A ring of 15 squares around 2/5 of a flux quantum

A B C D E ·
F G ○ H I ·
J K L M N O

A flux f = 2/5 threads the hole ○, and the lettered unit squares are field-free, with Neumann walls. Bound the lowest eigenvalue λ₁ of the continuum magnetic Laplacian.

Bounds, including those on the difference between two levels, are rounded outwards (lower ones down, upper ones up). Gaps and that difference come from the printed bounds.

For an upper bound, let ψ have constant modulus, and let its phase change only across the strips from the hole to the outside: C and L of length 1; FG and HI of length 2. They add like resistors, to Σ1/length = 3, so λ₁ ≤ (4π/5)²/(15×3) ≤ 0.141.

From below, split ψ into its means on the squares and a remainder, which costs at least π². That gives 1/λ₁ ≤ 1/a + 1/π², where a is the lowest level of the squares' graph Laplacian, with the phase 4π/5 on KL. Less 0.0597, that matrix has these Gaussian pivots:

square | neighbours | diagonal | pivot
A | B F | 1.9403 | 1.940
B | A C G | 2.9403 | 2.425
C | B D | 1.9403 | 1.528
D | C E H | 2.9403 | 2.286
E | D I | 1.9403 | 1.503
F | A G J | 2.9403 | 2.275
G | B F K | 2.9403 | 1.643
H | D I M | 2.9403 | 2.349
I | E H N | 2.9403 | 1.543
J | F K | 1.9403 | 1.292
K | G J L | 2.9403 | 0.884
L | K M | 1.9403 | 0.809
M | H L N | 2.9403 | 1.399
N | I M O | 2.9403 | 1.065
O | N | 0.9403 | 0.00098

All 15 are positive, so a > 0.0597 and λ₁ ≥ 0.0593. On Crouzeix–Raviart triangles of diameter h:

h | edges | Liu's bound | linear Ritz | gap/Ritz | time
1 | 101 | 0.0649 | 0.0816 | 20% | 20 ms
1/2 | 382 | 0.0691 | 0.0758 | 8.8% | 20 ms
1/4 | 1484 | 0.0709 | 0.0736 | 3.7% | 40 ms
1/8 | 5848 | 0.0717 | 0.0728 | 1.5% | 0.2 s

Given Liu's bound on a higher level, Lehmann–Goerisch with quartic elements encloses two.

f | graph bound | given | λ₁ | λ₂ | strips' bound
1/12 | 0.00272 | λ₃ ≥ 0.737 | 0.003347 to 0.003348 | 0.2537 to 0.2539 | π²/1620 ≤ 0.00610
1/6 | 0.0107 | λ₃ ≥ 0.74 | 0.01328 to 0.01329 | 0.2360 to 0.2361 | π²/405 ≤ 0.0244
1/4 | 0.0241 | λ₃ ≥ 0.744 | 0.02949 to 0.02950 | 0.2097 to 0.2098 | π²/180 ≤ 0.0549
1/3 | 0.0421 | λ₃ ≥ 0.747 | 0.05136 to 0.05137 | 0.1782 to 0.1783 | 4π²/405 ≤ 0.0975
2/5 | 0.0593 | λ₃ ≥ 0.748 | 0.07223 to 0.07225 | 0.1516 to 0.1517 | 16π²/1125 ≤ 0.141
5/12 | 0.0639 | λ₃ ≥ 0.748 | 0.07778 to 0.07780 | 0.1450 to 0.1451 | 5π²/324 ≤ 0.153
1/2 | 0.0832 | λ₃ ≥ 0.749 | 0.1005 to 0.1006 | 0.1198 to 0.1199 | π²/45 ≤ 0.220

At f = 1/2 they avoid crossing by 0.0192 to 0.0194, and the lower quartic state has these probabilities, in percent and uncertified:

<0.1  0.4  3.4  9.1 12.5    ·
 0.1  0.2    ○ 10.8 13.6    ·
 0.5  1.4  5.0 10.6 14.8 17.6